Two-dimensional H in a strip of width 1.7: a lower bound from the local energy, built term by term

An electron moves in the xz plane at distance r from a nucleus of charge 1 fixed at the origin. A hard wall confines it to −0.2 ≤ z ≤ 1.5. E is the ground-state energy. In atomic units
  H = −∇²/2 + V, with V = −1/r.
A large variational calculation gives E ≈ 0.33388 (computed). The task is to prove a lower bound without a basis set.

The configurations are |z| ≤ r with −0.2 ≤ z ≤ 1.5. The lowest state is unique and has no nodes, so it is a function of r and z. With Δ = ∇²,
  |∇r|² = 1, |∇z|² = 1, ∇r·∇z = z/r, Δr = 1/r, Δz = 0.

The local energy of φ = exp(−S) is
  W = Hφ/φ = V + ΔS/2 − |∇S|²/2.
For any state ψ of this form, integration by parts gives ⟨ψ|H − W|ψ⟩ = ∫|∇ψ − ψ∇φ/φ|²/2 ≥ 0, so E ≥ inf W (Barta's inequality). Here S must be finite inside the region. It may have cusps, but no kink across a line, which would add a delta function to W. W is concave in the coefficients of S, so optimizing them is a convex problem with one constraint for each configuration, and only a few constraints are active. Adding a multiple of f to S changes W at the rate Δf/2 − ∇S·∇f. It can raise the best bound by at most its coefficient times the sum of these rates, weighted by the active constraints' Lagrange multipliers. Limits are for ε → 0⁺. Where W diverges, the constraint is that its leading coefficient is not negative, and the rates are those of that coefficient. The rates use the printed coefficients. Multipliers and optimized values are only computed. The multipliers add up to 1, apart from those where W diverges, and negligible ones are left out. “Proved” means that W ≥ the bound, with its denominators cleared, was verified rigorously for all configurations by Bernstein subdivision. Proved bounds are rounded down, and the gaps and their percentages come from the bounds and E as printed.

Start with S = αr + βz + γ ln(0.2 + z) + δ ln(1.5 − z), for which
  W = (α − 2)/(2r) − α²/2 − γ/(2(0.2 + z)²) − δ/(2(1.5 − z)²) − (β + γ/(0.2 + z) − δ/(1.5 − z))²/2 − αz(β + γ/(0.2 + z) − δ/(1.5 − z))/r.
With δ = −0.3, γ = −0.3, β = −0.2 and α = 2.02, E ≥ −1.71 is proved, which leaves a gap of 2.0 to the computed E.
At the optimum, the active constraints are:
  (1) r = 1/ε + 0.56, z = 0.56 (far away, at 90° to +z): multiplier 0.56
  (2) r = 1.13, z = 1.13 (along +z): multiplier 0.3
  (3) r = 0.03, z = −0.03 (along −z): multiplier 0.14
Constraint (1) lies on r = 1/ε + z, where
  W → −α²/2 − γ/(2(0.2 + z)²) − 2δ/(3 − 2z)² − (β + γ/(0.2 + z) − 2δ/(3 − 2z))²/2.

Each new term comes from a scan of simple ones, with constants sized from the variational wave function. Every candidate in turn is added, with all the coefficients roughly optimized, and one is picked by how much of the gap it closes, with a penalty for a long Δf. The other candidates shown are sampled afterwards, favouring those that gain, but leaving out any that beat it or nearly tie. Pairs of the candidates shown are tried too, though some may be skipped. A pair is kept only if it looks clearly better than those tried that include the term picked and have no tiny coefficient. The search also tries dropping a term that it added earlier, or changing any constant in it. These tries are reported only when they are adopted.

Round 1. About 55 candidates are tried for a term ηf, including these:
  f = r²/(1 + r), Δf = 4/(1 + r) − 5r/(1 + r)² + 2r²/(1 + r)³.
  f = ln(0.2 + r − z), Δf = 1/(r(0.2 + r − z)) − 2/(0.2 + r − z)² + 2z/(r(0.2 + r − z)²).
  f = z²/(2 + r)², Δf = 2/(2 + r)² − 10z²/(r(2 + r)³) + 6z²/(2 + r)⁴.
  f = ln(1 + r − z), Δf = 1/(r(1 + r − z)) − 2/(1 + r − z)² + 2z/(r(1 + r − z)²).
  f = 1/(0.5 + r + z), Δf = −1/(r(0.5 + r + z)²) + 4/(0.5 + r + z)³ + 4z/(r(0.5 + r + z)³).
  f = z/(1 + r)², Δf = 6z/(1 + r)⁴ − 6z/(r(1 + r)³).
With all the coefficients optimized again:
  f | rates at (1), (2), (3) | weighted sum | best η | bound
  r²/(1 + r) | −2.0, −1.4, 1.7 | −1.3 | −1.1 | −1.05
  ln(0.2 + r − z) | 0, 2.2, 5.4 | 1.4 | no gain (meaning under about 1% of what is left to gain)
  z²/(2 + r)² | 0, −0.40, 0.17 | −0.096 | −3.0 | −1.48
  ln(1 + r − z) | 0, 0.44, 6.8 | 1.1 | 0.20 | −1.53
  1/(0.5 + r + z) | 0, 0.76, −67 | −9.2 | −0.32 | −0.01
  z/(1 + r)² | 0, −0.11, 6.0 | 0.81 | 1.6 | −1.27
Keep 1/(0.5 + r + z), so that S = αr + βz + γ ln(0.2 + z) + δ ln(1.5 − z) + η/(0.5 + r + z).
With η = −0.33, δ = −0.9, γ = −0.77, β = −0.69 and α = 1.24, E ≥ −0.03 is proved, which leaves a gap of 0.36.
At the optimum, the active constraints are:
  (1) r = 0.19, z = 0.19 (along +z): multiplier 0.37
  (2) r = 1.03, z = 1.03 (along +z): multiplier 0.36
  (3) r = 1/ε + 0.3, z = 0.3 (far away, at 90° to +z): W → −α²/2 − β²/2 − 2βγ + 5βδ/6 − 2γ² + 5γδ/3 − 25δ²/72 − 2γ − 25δ/72, multiplier 0.21
  (4) r = 0.086, z = −0.086 (along −z): multiplier 0.06
Constraint (1) lies on r = z, where
  W = (α − 2)/(2z) − η/(2z(0.5 + 2z)²) + 4η/(0.5 + 2z)³ − γ/(2(0.2 + z)²) − 2δ/(3 − 2z)² − (α + β − 2η/(0.5 + 2z)² + γ/(0.2 + z) − 2δ/(3 − 2z))²/2.

Round 2. About 50 candidates are tried for a term ζf, including these:
  f = z³/(0.3 + r), Δf = 6z/(0.3 + r) − 7z³/(r(0.3 + r)²) + 2z³/(0.3 + r)³.
  f = z³/r², Δf = 6z/r² − 8z³/r⁴.
  f = z³/(1 + r)², Δf = 6z/(1 + r)² − 14z³/(r(1 + r)³) + 6z³/(1 + r)⁴.
  f = ln(0.5 + r² − z²), Δf = 2/(0.5 + r² − z²) − 4r²/(0.5 + r² − z²)² + 4z²/(0.5 + r² − z²)².
With all the coefficients optimized again:
  f | rates at (1), (2), (3), (4) | weighted sum | best ζ | bound
  z³/(0.3 + r) | 0.67, −2.8, 0, −0.074 | −0.76 | −0.080 | 0.03
  z³/r² | −5.4, −2.9, 0, 20 | −1.8 | no gain
  z³/(1 + r)² | 0.25, −0.94, 0, −0.035 | −0.25 | −0.23 | 0.04
  ln(0.5 + r² − z²) | 2, 2, 0, 2 | 1.6 | 0.078 | 0.06
Keep ln(0.5 + r² − z²), so that S = αr + βz + γ ln(0.2 + z) + δ ln(1.5 − z) + η/(0.5 + r + z) + ζ ln(0.5 + r² − z²).
With ζ = 0.08, η = −0.34, δ = −0.96, γ = −0.81, β = −0.63 and α = 1.17, E ≥ 0.04 is proved, which leaves a gap of 0.29.
At the optimum, the active constraints are:
  (1) r = 0.79, z = 0.41 (at 59° to +z): multiplier 0.46
  (2) r = 0.17, z = 0.17 (along +z): multiplier 0.25
  (3) r = 1.14, z = 1.1 (at 15° to +z): multiplier 0.24
  (4) r = 0.09, z = −0.09 (along −z): multiplier 0.05
Constraint (4) lies on r = −z, where
  W = −(α − 4η − 2)/(2z) + 2ζ − γ/(2(0.2 + z)²) − 2δ/(3 − 2z)² − (α − β − γ/(0.2 + z) + 2δ/(3 − 2z))²/2.

Round 3. About 50 candidates are tried for a term κf, including these:
  f = z/(2 + r), Δf = 2z/(2 + r)³ − 3z/(r(2 + r)²).
  f = ln(0.1 + r² − z²), Δf = 2/(0.1 + r² − z²) − 4r²/(0.1 + r² − z²)² + 4z²/(0.1 + r² − z²)².
  f = z⁴/(1 + r)², Δf = 12z²/(1 + r)² − 18z⁴/(r(1 + r)³) + 6z⁴/(1 + r)⁴.
  f = z³, Δf = 6z.
  f = z³/(2 + r)², Δf = 6z/(2 + r)² − 14z³/(r(2 + r)³) + 6z³/(2 + r)⁴.
  f = r²/(0.3 + r), Δf = 4/(0.3 + r) − 5r/(0.3 + r)² + 2r²/(0.3 + r)³.
  f = 1/(0.2 + r − z), Δf = −1/(r(0.2 + r − z)²) + 4/(0.2 + r − z)³ − 4z/(r(0.2 + r − z)³).
With all the coefficients optimized again:
  f | rates at (1), (2), (3), (4) | weighted sum | best κ | bound
  z/(2 + r) | 0.070, −0.32, −0.60, 4.3 | 0.023 | 0.31 | 0.069
  ln(0.1 + r² − z²) | −4.1, 10, −0.97, 10 | 0.88 | no gain
  z⁴/(1 + r)² | 0.30, 0.10, −1.4, 0.016 | −0.17 | −0.068 | 0.071
  z³ | 1.4, 0.51, −5.3, −0.062 | −0.50 | −0.016 | 0.069
  z³/(2 + r)² | 0.16, 0.089, −0.55, −0.0095 | −0.037 | −0.17 | 0.065
  r²/(0.3 + r) | −0.16, 2.6, −1.8, 0.29 | 0.16 | 0.33 | 0.089
  1/(0.2 + r − z) | 6.5, −74, −2.2, 150 | −8.5 | no gain
Keep r²/(0.3 + r), so that S = αr + βz + γ ln(0.2 + z) + δ ln(1.5 − z) + η/(0.5 + r + z) + ζ ln(0.5 + r² − z²) + κr²/(0.3 + r).
With κ = 0.3, ζ = 0.07, η = −0.37, δ = −0.94, γ = −0.85, β = −0.61 and α = 0.902, E ≥ 0.08 is proved, which leaves a gap of 0.25.
At the optimum, the active constraints are:
  (1) r = 1.06, z = 0.35 (at 71° to +z): multiplier 0.39
  (2) r = 1.103, z = 1.061 (at 16° to +z): multiplier 0.35
  (3) r = 0.125, z = 0.125 (along +z): multiplier 0.22
  (4) r = 0.1, z = −0.1 (along −z): multiplier 0.04

Round 4. About 50 candidates are tried for a term νf, including these:
  f = z³/r².
  f = ln(0.3 + r), Δf = 1/(r(0.3 + r)) − 1/(0.3 + r)².
  f = ln(1 + r), Δf = 1/(r(1 + r)) − 1/(1 + r)².
  f = z/(0.3 + r)², Δf = 6z/(0.3 + r)⁴ − 6z/(r(0.3 + r)³).
  f = ln(0.2 + r − z).
  f = r²/(1 + r).
With all the coefficients optimized again:
  f | rates at (1), (2), (3), (4) | weighted sum | best ν | bound
  z³/r² | 1.1, −2.6, −7.8, 20 | −1.4 | −0.010 | 0.100
  ln(0.3 + r) | −0.636, −1.45, 7.05, −14.5 | 0.22 | 0.28 | 0.142
  ln(1 + r) | −0.36, −0.91, 3.3, −4.6 | 0.083 | 0.56 | 0.130
  z/(0.3 + r)² | 0.62, 0.35, −27, 65 | −3.0 | −0.060 | 0.200
  ln(0.2 + r − z) | −2.2, 1.1, 20, −48 | 2.0 | 0.035 | 0.131
  r²/(1 + r) | −0.27, −1.2, 1.6, −0.039 | −0.17 | −0.55 | 0.141
Keep z/(0.3 + r)², so that S = αr + βz + γ ln(0.2 + z) + δ ln(1.5 − z) + η/(0.5 + r + z) + ζ ln(0.5 + r² − z²) + κr²/(0.3 + r) + νz/(0.3 + r)².
With ν = −0.06, κ = 1.4, ζ = 0.06, η = −0.58, δ = −0.96, γ = −0.96, β = −0.53 and α = −0.303, E ≥ 0.196 is proved, which leaves a gap of 0.14.
At the optimum, the active constraints are:
  (1) r = 0.65, z = 0.32 (at 61° to +z): multiplier 0.44
  (2) r = 1.09, z = 1.06 (at 13° to +z): multiplier 0.36
  (3) r = 0.147, z = 0.086 (at 54° to +z): multiplier 0.19
  (4) r = 0.134, z = −0.134 (along −z): multiplier 0.01
  (5) r = ε, z = 0 (at the origin, at 90° to +z): εW → α/2 − 2η − 1, multiplier 0.13

Round 5. About 50 candidates are tried for a term τf, including these:
  f = ln(0.2 + r − z).
  f = 1/(5 + r + z), Δf = −1/(r(5 + r + z)²) + 4/(5 + r + z)³ + 4z/(r(5 + r + z)³).
  f = rz, Δf = 3z/r. It makes ε²W → −τ²/2 at r = 1/ε, z = 0, so τ = 0.
  f = r², Δf = 4. It makes ε²W → −2τ² at r = 1/ε, z = 0, so τ = 0.
  f = ln(1 + r²), Δf = 4/(1 + r²)².
  f = r²/(1 + r).
  f = ln(0.1 + z²), Δf = 2/(0.1 + z²) − 4z²/(0.1 + z²)².
With all the coefficients optimized again:
  f | rates at (1), (2), (3), (4), (5) | weighted sum | best τ | bound
  ln(0.2 + r − z) | −3.0, 1.4, 0.35, −65, 2.5 | −1.1 | −0.026 | 0.227
  1/(5 + r + z) | −0.00931, 0.0832, −0.146, −0.149, −0.02 | −0.0060 | −2.2 | 0.207
  ln(1 + r²) | 0.374, −1.66, 1.84, −2.03, 0 | −0.10 | −0.041 | 0.203
  r²/(1 + r) | 0.284, −1.15, 1.42, −1.83, 0 | −0.038 | −0.076 | 0.202
  ln(0.1 + z²) | 2.3, −4.3, 10, −28, 0 | 1.1 | 0.012 | 0.206
Keep ln(0.2 + r − z), so that S = αr + βz + γ ln(0.2 + z) + δ ln(1.5 − z) + η/(0.5 + r + z) + ζ ln(0.5 + r² − z²) + κr²/(0.3 + r) + νz/(0.3 + r)² + τ ln(0.2 + r − z).
With τ = −0.026, ν = −0.08, κ = 1.2, ζ = 0.09, η = −0.576, δ = −1, γ = −0.96, β = −0.543 and α = −0.173, E ≥ 0.223 is proved, which leaves a gap of 0.11.

In all, S = −0.173r − 0.543z − 0.96 ln(0.2 + z) − ln(1.5 − z) − 0.576/(0.5 + r + z) + 0.09 ln(0.5 + r² − z²) + 1.2r²/(0.3 + r) − 0.08z/(0.3 + r)² − 0.026 ln(0.2 + r − z)
gives E ≥ 0.223. The gap is 5.4% of the first one. Optimized, all the terms give 0.227, and leaving out one that was added earlier would give:
  without 1/(0.5 + r + z): −0.24
  without ln(0.5 + r² − z²): 0.140
  without r²/(0.3 + r): 0.06
  without z/(0.3 + r)²: 0.13